CH₄⁹⁺ as a square pyramid: a lower bound from the local energy of a combination of Slater functions

An electron moves around these fixed nuclei, with positions (x, y, z) in bohr:
  1: charge 6 at (0, 0, 0.006)
  2: charge 1 at (0.354, 0, −0.344)
  3: charge 1 at (0, 0.354, −0.344)
  4: charge 1 at (−0.354, 0, −0.344)
  5: charge 1 at (0, −0.354, −0.344)
E is the ground-state energy. In atomic units, without the constant repulsion between the nuclei, H = −∇²/2 + V, where V is the sum over the nuclei of −(charge)/(distance from the nucleus). Write Δ for ∇².
A variational calculation with many Gaussians gives E ≈ −26.130 (computed). The task is to prove a lower bound without a basis set.

Terms that are alike share a coefficient, and are written as sums:
  Σ is over all the nuclei
  Σ_A is over nucleus 1
  Σ_B is over nuclei 2, 3, 4 and 5
  Σ_K is over the pairs (1, 2), (1, 3), (1, 4) and (1, 5), 0.50 apart
  Σ_L is over the pairs (2, 3), (2, 5), (3, 4) and (4, 5), 0.50 apart
  Σ_M is over the pairs (2, 4) and (3, 5), 0.71 apart
  Σ_U is over the triples (1, 2, 4) and (1, 3, 5)
Inside a sum, a, b and d are the electron's distances from the first, second and third nucleus. So |∇a| = 1 and Δa = 2/a, and c = ∇a·∇b is the cosine of the angle between the directions to the two nuclei. Also r² = x² + y² + z².

For a positive function P, which may have cusps but no kink across a surface, the local energy of φ = P is
  W = Hφ/φ = V − ΔP/(2P).
For any state ψ, integration by parts gives ⟨ψ|H − W|ψ⟩ = ∫|∇ψ − ψ∇φ/φ|²/2 ≥ 0, so E ≥ inf W (Barta's inequality). If P is a linear combination of fixed functions, W ≥ a given bound is one linear constraint on the coefficients for each point, so the best bound comes from linear programs, and needs no integrals. Only a few constraints are active. Adding a multiple of f to P changes W at the rate ((V − W)f − Δf/2)/P. The sum of these rates, weighted by the active constraints' Lagrange multipliers, is the rate at which the best bound starts to change, so it gives the coefficient's sign. The exception is an f that outgrows P far away, as a negative coefficient would then make P negative. Limits are for ε → 0⁺. Where W diverges, the constraint is that its leading coefficient is not negative, and the rates are those of that coefficient. The rates use the printed coefficients. Multipliers and optimized values are only computed. The multipliers add up to 1, apart from those where W diverges, and negligible ones are left out. “Proved” means that P > 0 and W ≥ the bound were verified for all configurations by interval arithmetic on boxes, with 1/r as a coordinate far away, and with each pole bounded through its coefficient. Proved bounds are rounded down, and the gaps and their percentages come from the bounds and E as printed.

Far away, W tends to −k²/2 if P falls off as exp(−kr), so the bound can only approach E if k ≤ √(−2E) ≈ 7.23. Start with equal orbitals on all the nuclei, P = Σ(exp(−6.8a)). At a nucleus, W has a pole with coefficient 6.8/P minus the charge. For one nucleus of each kind:
  nucleus 1: P ≈ 1.135, coefficient −0.009
  nucleus 2: P ≈ 1.108, coefficient 5.137
A negative pole leaves W unbounded below, so this gives no bound.

Each new term comes from a scan of simple ones, with exponents and constants sized from the variational calculation. Every candidate in turn is added, with all the coefficients roughly optimized, and is set aside if that fails or makes them very large. One of the rest is picked by how close its bound comes to the computed E, with a penalty for a long formula. The other candidates shown are sampled afterwards, favouring those that gain, but leaving out any that beat it or nearly tie. Pairs of the candidates shown are tried too, though some may be skipped. A pair is kept only if it looks clearly better than those tried that include the term picked and have no tiny coefficient. The search also tries dropping a term that it added earlier. These tries are reported only when they are adopted.

Round 1. About 100 candidates are tried for a term βf, including these:
  f = Σ_L((a + b) exp(−3.4a − 3.4b)), Δf = Σ_L((2/a − 6.8(a + b)/a + 2/b − 6.8(a + b)/b − 13.6(1 + c) + 23.12(1 + c)(a + b)) exp(−3.4a − 3.4b)). It outgrows P far away, so β ≥ 0.
  f = Σ_B(exp(−6.8a)), Δf = Σ_B((46.24 − 13.6/a) exp(−6.8a)).
  f = Σ_L(exp(−5.44a − 1.36b) + exp(−1.36a − 5.44b)), Δf = Σ_L((−10.88/a − 2.72/b + 1.8496(17 + 8c)) exp(−5.44a − 1.36b) + (−2.72/a − 10.88/b + 1.8496(17 + 8c)) exp(−1.36a − 5.44b)).
  f = Σ_M(exp(−3.4a − 3.4b)/(a + b)), Δf = Σ_M((−6.8/(a(a + b)) − 6.8/(b(a + b)) + 23.12(1 + c)/(a + b) − 2/(a(a + b)²) − 2/(b(a + b)²) + 13.6(1 + c)/(a + b)² + 4(1 + c)/(a + b)³) exp(−3.4a − 3.4b)).
  f = Σ_U((a + b + d) exp(−2.3a − 2.3b − 2.3d)).
With all the coefficients optimized again:
  f | best β | bound
  Σ_L((a + b) exp(−3.4a − 3.4b)) | no bound
  Σ_B(exp(−6.8a)) | −0.96 | −32
  Σ_L(exp(−5.44a − 1.36b) + exp(−1.36a − 5.44b)) | −0.19 | −38
  Σ_M(exp(−3.4a − 3.4b)/(a + b)) | −0.15 | −39
  Σ_U((a + b + d) exp(−2.3a − 2.3b − 2.3d)) | −0.088 | −40
Keep Σ_B(exp(−6.8a)), so that P = Σ(exp(−6.8a)) + β Σ_B(exp(−6.8a)).
With β = −0.97, E ≥ −32.2 is proved, which leaves a gap of 6.1 to the computed E.
At the optimum, the active constraint is:
  (1) (0.032, 0.002, −0.343), 0.32 from nucleus 2: multiplier 1

Round 2. About 100 candidates are tried for a term γf, including these:
  f = Σ_K(exp(−1.36a − 5.44b)), Δf = Σ_K((−2.72/a − 10.88/b + 1.8496(17 + 8c)) exp(−1.36a − 5.44b)).
  f = Σ_K(exp(−3.4a − 3.4b)/(a + b)), Δf = Σ_K((−6.8/(a(a + b)) − 6.8/(b(a + b)) + 23.12(1 + c)/(a + b) − 2/(a(a + b)²) − 2/(b(a + b)²) + 13.6(1 + c)/(a + b)² + 4(1 + c)/(a + b)³) exp(−3.4a − 3.4b)).
  f = Σ_K(exp(−3.4a − 3.4b)), Δf = Σ_K((−6.8/a − 6.8/b + 23.12(1 + c)) exp(−3.4a − 3.4b)).
  f = Σ_A(a exp(−6.8a)), Δf = Σ_A((2/a − 27.2 + 46.24a) exp(−6.8a)). It outgrows P far away, so γ ≥ 0.
With all the coefficients optimized again:
  f | rate at (1) | best γ | bound
  Σ_K(exp(−1.36a − 5.44b)) | 26 | 0.31 | −28.9
  Σ_K(exp(−3.4a − 3.4b)/(a + b)) | 31 | 0.20 | −30.3
  Σ_K(exp(−3.4a − 3.4b)) | 41 | 0.21 | −27.0
  Σ_A(a exp(−6.8a)) | 3.5 | 0.77 | −30.0
Keep Σ_K(exp(−3.4a − 3.4b)), so that P = Σ(exp(−6.8a)) + β Σ_B(exp(−6.8a)) + γ Σ_K(exp(−3.4a − 3.4b)).
With γ = 0.21 and β = −1.006, E ≥ −27.04 is proved, which leaves a gap of 0.91.
At the optimum, the active constraints are:
  (1) (0.16, 0.16, 0.05), 0.23 from nucleus 1: multiplier 0.98
  (2) (0, 0.43, −0.44), 0.12 from nucleus 3: multiplier 0.02

Round 3. About 100 candidates are tried for a term δf, including these:
  f = Σ_A(exp(−10a)), Δf = Σ_A((100 − 20/a) exp(−10a)).
  f = Σ_K(exp(−6.8a − 3.4b)), Δf = Σ_K((−13.6/a − 6.8/b + 11.56(5 + 4c)) exp(−6.8a − 3.4b)).
  f = Σ_A(a² exp(−10a)), Δf = Σ_A((6 − 60a + 100a²) exp(−10a)).
  f = Σ_K(ab exp(−5a − 5b)), Δf = Σ_K((2a/b + 2b/a − 10a(2 + c) − 10b(2 + c) + 2c + 50ab(1 + c)) exp(−5a − 5b)).
  f = Σ_K((a + b)² exp(−3.4a − 3.4b)), Δf = Σ_K((4(a + b)/a − 6.8(a + b)²/a + 4(a + b)/b − 6.8(a + b)²/b + 4(1 + c) − 27.2(1 + c)(a + b) + 23.12(1 + c)(a + b)²) exp(−3.4a − 3.4b)). It outgrows P far away, so δ ≥ 0.
With all the coefficients optimized again:
  f | rates at (1), (2) | weighted sum | best δ | bound
  Σ_A(exp(−10a)) | −4.8, −1.6 | −4.7 | −0.097 | −26.59
  Σ_K(exp(−6.8a − 3.4b)) | −3.4, −5.6 | −3.4 | −0.033 | −26.96
  Σ_A(a² exp(−10a)) | 0.35, −0.10 | 0.34 | 1.0 | −26.84
  Σ_K(ab exp(−5a − 5b)) | 0.30, 0.86 | 0.31 | 0.44 | −26.95
  Σ_K((a + b)² exp(−3.4a − 3.4b)) | 1.2, 33 | 1.8 | 0.0099 | −27.02
Keep Σ_A(exp(−10a)), so that P = Σ(exp(−6.8a)) + β Σ_B(exp(−6.8a)) + γ Σ_K(exp(−3.4a − 3.4b)) + δ Σ_A(exp(−10a)).
With δ = −0.096, γ = 0.217 and β = −1.005, E ≥ −26.61 is proved, which leaves a gap of 0.48.
At the optimum, the active constraints are:
  (1) (0.12, 0.12, 0.05), 0.18 from nucleus 1: multiplier 0.56
  (2) (0, 0, −0.57), 0.42 from nuclei 2, 3, 4 and 5: multiplier 0.42
  (3) (0, 0.45, −0.5), 0.18 from nucleus 3: multiplier 0.02
  (4) (ε, 0, 0.006), on nucleus 1: the coefficient of 1/ε in W, multiplier 0.75

Round 4. So far k = 6.8. Try other values in P = Σ(exp(−ka)) + β Σ_B(exp(−ka)) + γ Σ_K(exp(−0.5ka − 0.5kb)) + δ Σ_A(exp(−10a)), optimizing the coefficients for each:
  k = 5.2: −29.64
  k = 5.7: −28.59
  k = 6.2: set aside (meaning that the optimization failed, or made a coefficient far larger)
  k = 6.7: −26.63
  k = 6.8: −26.59
  k = 7.2: −27.88
So k stays at 6.8.

Round 5. About 90 candidates are tried for a term ηf, including these:
  f = Σ_M(exp(−3.4a − 6.8b) + exp(−6.8a − 3.4b)), Δf = Σ_M((−6.8/a − 13.6/b + 11.56(5 + 4c)) exp(−3.4a − 6.8b) + (−13.6/a − 6.8/b + 11.56(5 + 4c)) exp(−6.8a − 3.4b)).
  f = Σ_B(exp(−10a)), Δf = Σ_B((100 − 20/a) exp(−10a)).
  f = Σ_K(exp(−6.8b)/(0.5 + a)), Δf = Σ_K((−13.6/(b(0.5 + a)) + 46.24/(0.5 + a) − 2/(a(0.5 + a)²) + 13.6c/(0.5 + a)² + 2/(0.5 + a)³) exp(−6.8b)).
With all the coefficients optimized again:
  f | rates at (1), (2), (3), (4) | weighted sum | best η | bound
  Σ_M(exp(−3.4a − 6.8b) + exp(−6.8a − 3.4b)) | −1.2, 14, 0.17, −0.14 | 5.1 | 0.016 | −26.55
  Σ_B(exp(−10a)) | −2.6, −25, 67, −0.16 | −11 | −0.0044 | −26.57
  Σ_K(exp(−6.8b)/(0.5 + a)) | −9.2, −13, 140, −1.0 | −8.6 | −0.017 | −26.51
Keep Σ_K(exp(−6.8b)/(0.5 + a)), so that P = Σ(exp(−6.8a)) + β Σ_B(exp(−6.8a)) + γ Σ_K(exp(−3.4a − 3.4b)) + δ Σ_A(exp(−10a)) + η Σ_K(exp(−6.8b)/(0.5 + a)).
With η = −0.02, δ = −0.101, γ = 0.211 and β = −0.987, E ≥ −26.52 is proved, which leaves a gap of 0.39.
At the optimum, the active constraints are:
  (1) (0.13, 0.13, 0.03), 0.19 from nucleus 1: multiplier 0.61
  (2) (0, 0, −0.2), 0.21 from nucleus 1: multiplier 0.36
  (3) (0, 0, −0.46), 0.37 from nuclei 2, 3, 4 and 5: multiplier 0.03
  (4) (ε, 0, 0.006), on nucleus 1: the coefficient of 1/ε in W, multiplier 1.3
  (5) (ε, 0.354, −0.344), on nucleus 3: the coefficient of 1/ε in W, multiplier 0.17

Round 6. About 90 candidates are tried for a term ζf, including these:
  f = Σ_K(exp(−3.4a − 6.8b)), Δf = Σ_K((−6.8/a − 13.6/b + 11.56(5 + 4c)) exp(−3.4a − 6.8b)).
  f = Σ_B(a exp(−6.8a)), Δf = Σ_B((2/a − 27.2 + 46.24a) exp(−6.8a)). It outgrows P far away, so ζ ≥ 0.
  f = Σ_L(ab exp(−10a − 10b)), Δf = Σ_L((2a/b + 2b/a − 20a(2 + c) − 20b(2 + c) + 2c + 200ab(1 + c)) exp(−10a − 10b)).
  f = Σ_B(exp(−10a)).
  f = Σ_K(exp(−5.44a − 1.36b)), Δf = Σ_K((−10.88/a − 2.72/b + 1.8496(17 + 8c)) exp(−5.44a − 1.36b)).
  f = Σ_A(a exp(−6.8a)). It outgrows P far away, so ζ ≥ 0.
With all the coefficients optimized again:
  f | rates at (1), (2), (3), (4), (5) | weighted sum | best ζ | bound
  Σ_K(exp(−3.4a − 6.8b)) | −2.53, 0.446, −5.72, −0.336, 12.8 | 0.18 | no gain (meaning under about 1% of what is left to gain)
  Σ_B(a exp(−6.8a)) | −2.3, −2.5, 12, −0.39, −13 | −4.7 | no gain
  Σ_L(ab exp(−10a − 10b)) | −0.0074, −0.024, −0.035, −0.00027, −0.082 | −0.028 | −3.0 | −26.44
  Σ_B(exp(−10a)) | −3.1, −9.4, −22, −0.16, 110 | 13 | 0.017 | −26.39
  Σ_K(exp(−5.44a − 1.36b)) | 0.94, 8.9, 0.37, −1.1, −0.89 | 2.2 | 0.028 | −26.48
  Σ_A(a exp(−6.8a)) | 1.2, 0.93, 0.97, −0.95, −0.21 | −0.17 | no gain
Keep Σ_B(exp(−10a)), so that P = Σ(exp(−6.8a)) + β Σ_B(exp(−6.8a)) + γ Σ_K(exp(−3.4a − 3.4b)) + δ Σ_A(exp(−10a)) + η Σ_K(exp(−6.8b)/(0.5 + a)) + ζ Σ_B(exp(−10a)).
With ζ = 0.02, η = −0.07, δ = −0.098, γ = 0.232 and β = −0.9605, E ≥ −26.4 is proved, which leaves a gap of 0.27.
At the optimum, the active constraints are:
  (1) (0.125, 0.125, 0.045), 0.18 from nucleus 1: multiplier 0.74
  (2) (0, 0, −0.36), 0.35 from nuclei 2, 3, 4 and 5: multiplier 0.2
  (3) (0, 0.24, −0.38), 0.12 from nucleus 3: multiplier 0.06
  (4) (ε, 0, 0.006), on nucleus 1: the coefficient of 1/ε in W, multiplier 1.1

Round 7. About 90 candidates are tried for a term κf, including these:
  f = Σ_A(a exp(−20a)), Δf = Σ_A((2/a − 80 + 400a) exp(−20a)).
  f = Σ_M(exp(−6.8b)/(0.5 + a) + exp(−6.8a)/(0.5 + b)), Δf = Σ_M((−13.6/(a(0.5 + b)) + 46.24/(0.5 + b) − 2/(b(0.5 + b)²) + 13.6c/(0.5 + b)² + 2/(0.5 + b)³) exp(−6.8a) + (−13.6/(b(0.5 + a)) + 46.24/(0.5 + a) − 2/(a(0.5 + a)²) + 13.6c/(0.5 + a)² + 2/(0.5 + a)³) exp(−6.8b)).
  f = z exp(−10√(0.05 + r²)), Δf = (100r²z/(0.05 + r²) + 10r²z/((0.05 + r²)√(0.05 + r²)) − 50z/√(0.05 + r²)) exp(−10√(0.05 + r²)).
  f = Σ_M(exp(−3.4a − 6.8b) + exp(−6.8a − 3.4b)).
  f = Σ_U(abd exp(−2.3a − 2.3b − 2.3d)).
With all the coefficients optimized again:
  f | rates at (1), (2), (3), (4) | weighted sum | best κ | bound
  Σ_A(a exp(−20a)) | −0.33, −0.16, −0.064, −0.94 | −1.3 | −0.026 | −26.368
  Σ_M(exp(−6.8b)/(0.5 + a) + exp(−6.8a)/(0.5 + b)) | −7.1, 13, 160, −0.77 | 6.1 | 0.016 | −26.332
  z exp(−10√(0.05 + r²)) | 0.33, −0.46, −0.0053, −0.0036 | 0.15 | 0.037 | −26.383
  Σ_M(exp(−3.4a − 6.8b) + exp(−6.8a − 3.4b)) | −1.2, 16, 38, −0.14 | 4.4 | 0.030 | −26.338
  Σ_U(abd exp(−2.3a − 2.3b − 2.3d)) | −0.25, 0.32, −0.53, −0.047 | −0.20 | no gain
Keep Σ_M(exp(−6.8b)/(0.5 + a) + exp(−6.8a)/(0.5 + b)), so that P = Σ(exp(−6.8a)) + β Σ_B(exp(−6.8a)) + γ Σ_K(exp(−3.4a − 3.4b)) + δ Σ_A(exp(−10a)) + η Σ_K(exp(−6.8b)/(0.5 + a)) + ζ Σ_B(exp(−10a)) + κ Σ_M(exp(−6.8b)/(0.5 + a) + exp(−6.8a)/(0.5 + b)).
With κ = 0.016, ζ = 0.03, η = −0.077, δ = −0.101, γ = 0.229 and β = −0.975, E ≥ −26.34 is proved, which leaves a gap of 0.21.

In all, P = Σ(exp(−6.8a)) − 0.975 Σ_B(exp(−6.8a)) + 0.229 Σ_K(exp(−3.4a − 3.4b)) − 0.101 Σ_A(exp(−10a)) − 0.077 Σ_K(exp(−6.8b)/(0.5 + a)) + 0.03 Σ_B(exp(−10a)) + 0.016 Σ_M(exp(−6.8b)/(0.5 + a) + exp(−6.8a)/(0.5 + b))
gives E ≥ −26.34. The gap is 0.80% of the binding energy, −E.